The monomer–dimer gas on a two-dimensional net with coordination 3, 4 and 5

The infinite net has sites A to E in each cell (r₁,r₂). The bonds are A–D, A–D(0,−1), A–E, A–E(0,−1), B–B(0,1), B–C, B–E(−1,0), C–C(0,1), C–D, E–E(0,1) and their translates, where a bare letter means cell 0. Dimers cover bonds, no two sharing a site, with activity z = 1/2. Bound the pressure p = lim (ln Z)/N per site.

Bounds are rounded outwards (lower ones down, upper ones up). Gaps and percentages come from the printed numbers.

By Heilmann–Lieb the matching polynomial's roots are real, with squares x ≤ 4(5 − 1) = 16. So p is the mean of g(x) = ½ ln(1 + (1/2)x), whose derivatives alternate in sign. By Godsil, ⟨xᵏ⟩ counts closed walks of length 2k on the tree of self-avoiding paths.

From A, the paths of 1, 2, … steps number 4, 12, 38, 110, 304, and the closed walks of 2, 4, … steps 4, 4² + 2×2 + 2×4 = 28, 4³ + 2×4×12 + 2×2² + 2×4² + 38 = 238, then 2232 and 22158.
From B, the paths of 1, 2, … steps number 4, 13, 42, 116, 322, and the closed walks of 2, 4, … steps 4, 4² + 3×3 + 4 = 29, 4³ + 2×4×13 + 3×3² + 4² + 42 = 253, then 2410 and 24135.
From C, the paths of 1, 2, … steps number 4, 11, 32, 98, 296, and the closed walks of 2, 4, … steps 4, 4² + 3×3 + 2 = 27, 4³ + 2×4×11 + 3×3² + 2² + 32 = 215, then 1872 and 17293.
From D, the paths of 1, 2, … steps number 3, 9, 29, 88, 252, and the closed walks of 2, 4, … steps 3, 3² + 3×3 = 18, 3³ + 2×3×9 + 3×3² + 29 = 137, then 1183 and 11030.
From E, the paths of 1, 2, … steps number 5, 17, 47, 130, 354, and the closed walks of 2, 4, … steps 5, 5² + 3×3 + 2×4 = 42, 5³ + 2×5×17 + 3×3² + 2×4² + 47 = 401, then 4055 and 42364.
With one ring of 3 bonds per cell, the mean first departs from that on the tree of all non-reversing paths at k = 3: 250 − 6×1/5 = 1244/5.

For k = 0, 1, …, the moments mₖ = ⟨xᵏ⟩ begin 1, 4, 144/5, 1244/5, 11752/5, 23396, 1204548/5, 12698048/5. The means of (16 − x)xᵏ begin 12, 176/5, 212, 8152/5, 71052/5, 667132/5.

A Gauss, Radau or Lobatto rule replaces the spectrum by a few weighted nodes with the same moments up to order K, fixing none, one or both ends of x's range as nodes. The others are the roots of a polynomial that is orthogonal under the weight which vanishes at those ends. The rule integrates a Hermite interpolant of g, whose remainder has one sign, so rules with a node at 0 give lower bounds and the others upper bounds.
K = 1: Lobatto gives (3/4) g(0) + (1/4) g(16), so p ≥ 0.274.
   Gauss gives g(4), so p ≤ 0.550.
K = 2: Radau gives (4/9) g(0) + (5/9) g(36/5), so p ≥ 0.423.
   Radau gives (45/49) g(44/15) + (4/49) g(16) ≈ 0.415 + 0.090, so p ≤ 0.505.
K = 3: Lobatto gives 0.3847 g(0) + 0.5858 g(265/44) + (259/8780) g(16) ≈ 0 + 0.407 + 0.032, so p ≥ 0.439.
   Gauss, from the roots of 80x² − 835x + 1036, gives 0.6612 g(1.439) + 0.3388 g(8.998) ≈ 0.179 + 0.289, so p ≤ 0.468.
K = 4: Radau, from the roots of 259x² − 3494x + 9047, gives 0.2797 g(0) + 0.4922 g(3.495) + 0.2281 g(9.996) ≈ 0 + 0.249 + 0.204, so p ≥ 0.453.
   Radau, from the roots of 2039x² − 18910x + 19447, gives 0.6042 g(1.178) + 0.3852 g(8.096) + 0.01059 g(16) ≈ 0.140 + 0.312 + 0.012, so p ≤ 0.464.
K = 5: Lobatto, from the roots of 19447x² − 241502x + 553751, gives 0.2559 g(0) + 0.4736 g(3.034) + 0.2668 g(9.384) + 0.003678 g(16) ≈ 0 + 0.2186 + 0.2320 + 0.0040, so p ≥ 0.4546.
   Gauss, from the roots of 4217x³ − 69522x² + 279161x − 163600, gives 0.46681 g(0.70430) + 0.36662 g(5.2109) + 0.166571 g(10.5710) ≈ 0.070417 + 0.235085 + 0.153099, so p ≤ 0.4587.
K = 6: Radau, from the roots of 40900x³ − 797513x² + 4369958x − 5891229, gives 0.2043 g(0) + 0.39139 g(2.0085) + 0.27577 g(6.5624) + 0.12849 g(10.928) ≈ 0 + 0.13606 + 0.20052 + 0.11990, so p ≥ 0.4564.
   Radau, from the roots of 944544x³ − 14601731x² + 53530582x − 27391171, gives 0.43501 g(0.60882) + 0.367813 g(4.68654) + 0.195926 g(10.1637) + 0.0012541 g(16) ≈ 0.05780 + 0.22197 + 0.17685 + 0.00138, so p ≤ 0.4580.

Gaps are relative to the last row's midpoint, p ≈ 0.457, and some odd K are skipped.
K | p ≥ | p ≤ | gap/p
6 | 0.4564 | 0.4580 | 0.35%
7 | 0.45669 | 0.45729 | 0.13%
8 | 0.45696 | 0.45721 | 0.055%
10 | 0.457042 | 0.457082 | 0.0088%
12 | 0.4570550 | 0.4570618 | 0.0015%
14 | 0.4570572 | 0.4570584 | 0.00026%
15 | 0.45705737 | 0.45705787 | 0.00011%
These rules and 15 exact moments took 3 s. The Mayer series begins 1 − 9/5 + 311/60 − 1469/80 ≈ −13.98, with growing terms. At K = 8, knowing only x ≤ 32 gives p ≤ 0.45725, and having no ceiling p ≤ 0.45729, which multiply the gap by 1.2 and 1.3.

The covered share of the sites is ρ = ⟨zx/(1 + zx)⟩. Its derivatives in x alternate too, and the rules without the top node are Padé approximants. These are the first few.
ρ ≤ 4z/(1 + 4z) ≤ 0.6667
ρ ≥ 20z/(5 + 36z) ≥ 0.4347
ρ ≤ (320z + 1036z²)/(80 + 835z + 1036z²) ≤ 0.5539
ρ ≥ (5180z + 32584z²)/(1295 + 17470z + 45235z²) ≥ 0.5031
ρ ≤ (84340z + 783192z² + 818000z³)/(21085 + 347610z + 1395805z² + 818000z³) ≤ 0.5266
K = 15 gives 0.5192732 ≤ ρ ≤ 0.5192793. The Bethe approximation, which ignores rings, gives p ≈ 0.45727, and that lies 0.046% of p above the upper bound.